Free energy of a spin-5/2 Heisenberg cluster of four sites

Quantum spins a, b, c, d of size 5/2 have H = ΣJ S·S′ = −(a·d + b·d) + c·d. With ħ and Boltzmann's constant 1, bound F = −T ln Z at T = 8.

Bounds are rounded outwards (lower ones down, upper ones up), and the gaps between them come from the printed numbers.

There are 6⁴ = 1296 states. With X = S(S + 1) = 35/4, the means mₙ of Hⁿ over them are m₁ = 0, m₂ = ΣJ²XX′/3 = (2×(35/4)² + (35/4)²)/3 = 1225/16 and, with no triangles, m₃ = −ΣJ³XX′/6 = −(−2×(35/4)² + (35/4)²)/6 = 1225/96. Exact integer traces give the next ones as 11179595/768, 6055175/768.

Adding angular momenta, −d·(a + b) ≥ −25/2 and c·d ≥ −35/4, so H ≥ −85/4. Likewise −d·(a + b) ≤ 15 and c·d ≤ 25/4, so H ≤ 85/4.

Z/1296 is the mean over the spectrum of φ(x) = exp(−(1/8)x), whose derivatives alternate in sign. A Gauss, Radau or Lobatto rule replaces the spectrum by a few weighted nodes with the same first K moments. It fixes none, one or both of those two ends as nodes, and the others are the roots of an orthogonal polynomial. By Hermite's remainder it overestimates Z if it has a node at −85/4, and otherwise underestimates it.
K = 2: Radau gives (49/338) φ(−85/4) + (289/338) φ(245/68) ≈ 2.0648 + 0.5450, so F ≥ −65.011.
   Radau gives (289/338) φ(−245/68) + (49/338) φ(85/4) ≈ 1.3414 + 0.0102, so F ≤ −59.746.
K = 3: Lobatto gives 0.084109 φ(−85/4) + 0.8305 φ(−49/1440) + 0.08544 φ(85/4) ≈ 1.1979 + 0.8340 + 0.0060, so F ≥ −63.032.
   Gauss, from the roots of 48x² − 8x − 3675, gives 0.50476 φ((1 − √11026)/12) + 0.49524 φ((1 + √11026)/12) ≈ 1.4914 + 0.1642, so F ≤ −61.369.
K = 4: Radau, from the roots of 436080x² − 2852112x − 23373245, gives 0.042768 φ(−85/4) + 0.61714 φ(−4.7481) + 0.3401 φ(11.29) ≈ 0.6091 + 1.1172 + 0.0829, so F ≥ −62.080.
   Radau, from the roots of 427920x² + 2708112x − 22748495, gives 0.346433 φ(−11.1124) + 0.60965 φ(4.7839) + 0.04392 φ(85/4) ≈ 1.38956 + 0.33526 + 0.00308, so F ≤ −61.711.
K = 5: Lobatto, from the roots of x² + 0.072000x − 53.374, gives 0.02815 φ(−85/4) + 0.47138 φ(−7.3418) + 0.4704 φ(7.270) + 0.03008 φ(85/4) ≈ 0.4009 + 1.1801 + 0.1896 + 0.0021, so F ≥ −61.917.
   Gauss, from the roots of x³ − 0.515511x² − 190.043x + 26.7084, gives 0.207212 φ(−13.6013) + 0.59714 φ(0.14050) + 0.19565 φ(13.976) ≈ 1.13445 + 0.58674 + 0.03410, so F ≤ −61.837.
K = 6: Radau, from the roots of x³ − 8.4236x² − 138.32x + 450.57, gives 0.01814 φ(−85/4) + 0.3219 φ(−9.974) + 0.5270 φ(2.918) + 0.1330 φ(15.48) ≈ 0.2584 + 1.1199 + 0.3659 + 0.0192, so F ≥ −61.875.
   Radau, from the roots of x³ + 7.8423x² − 137.15x − 417.60, gives 0.14052 φ(−15.095) + 0.5252 φ(−2.762) + 0.31432 φ(10.015) + 0.01995 φ(85/4) ≈ 0.9273 + 0.7418 + 0.0899 + 0.0014, so F ≤ −61.860.

Twenty traces took 0.6 s. Gaps are relative to −T ln 1296 − F, which is 4.53 at the last row's midpoint.
K | F ≥ | F ≤ | gap
6 | −61.875 | −61.860 | 0.33%
7 | −61.8679 | −61.8655 | 0.053%
8 | −61.86664 | −61.86632 | 0.0071%
9 | −61.866486 | −61.866444 | 0.00093%
10 | −61.8664638 | −61.8664590 | 0.00011%
11 | −61.86646142 | −61.86646090 | 1.1×10⁻⁵%
For the lower bound at K = 6, the floor −19.89 from a certified diagonalization gives −61.873.

Lieb's coherent-state bounds put Z/1296 between those of classical spins of lengths S and S + 1. On this tree they are products of sinh(u)/u over bonds, where u is |J|/T times the two lengths. The shorter spins have u = 25/32 (×3) and the longer ones 49/32 (×3), so −66.08 ≤ F ≤ −59.72.

The susceptibility has χT = tr M²e^(−H/T)/Z, with M = ΣSᶻ. The same rules bound that trace, on the spectrum weighted by M², and it is divided by the opposite bound on Z. The mean of M² over all states is ΣX/3 = 35/3, that of M²H is (2/9)ΣJXX′ = −1225/72, and higher powers of H give 331975/432, −1165955/384, 2676714425/20736. With K = 12:
T | F ≥ | F ≤ | χT ≥ | χT ≤
32 | −230.536 | −230.535 | 12.134 | 12.135
16 | −117.028 | −117.027 | 12.468 | 12.469
8 | −61.867 | −61.866 | 12.765 | 12.766
4 | −36.699 | −36.698 | 12.488 | 12.490
2 | −26.47 | −26.44 | 11.43 | 11.61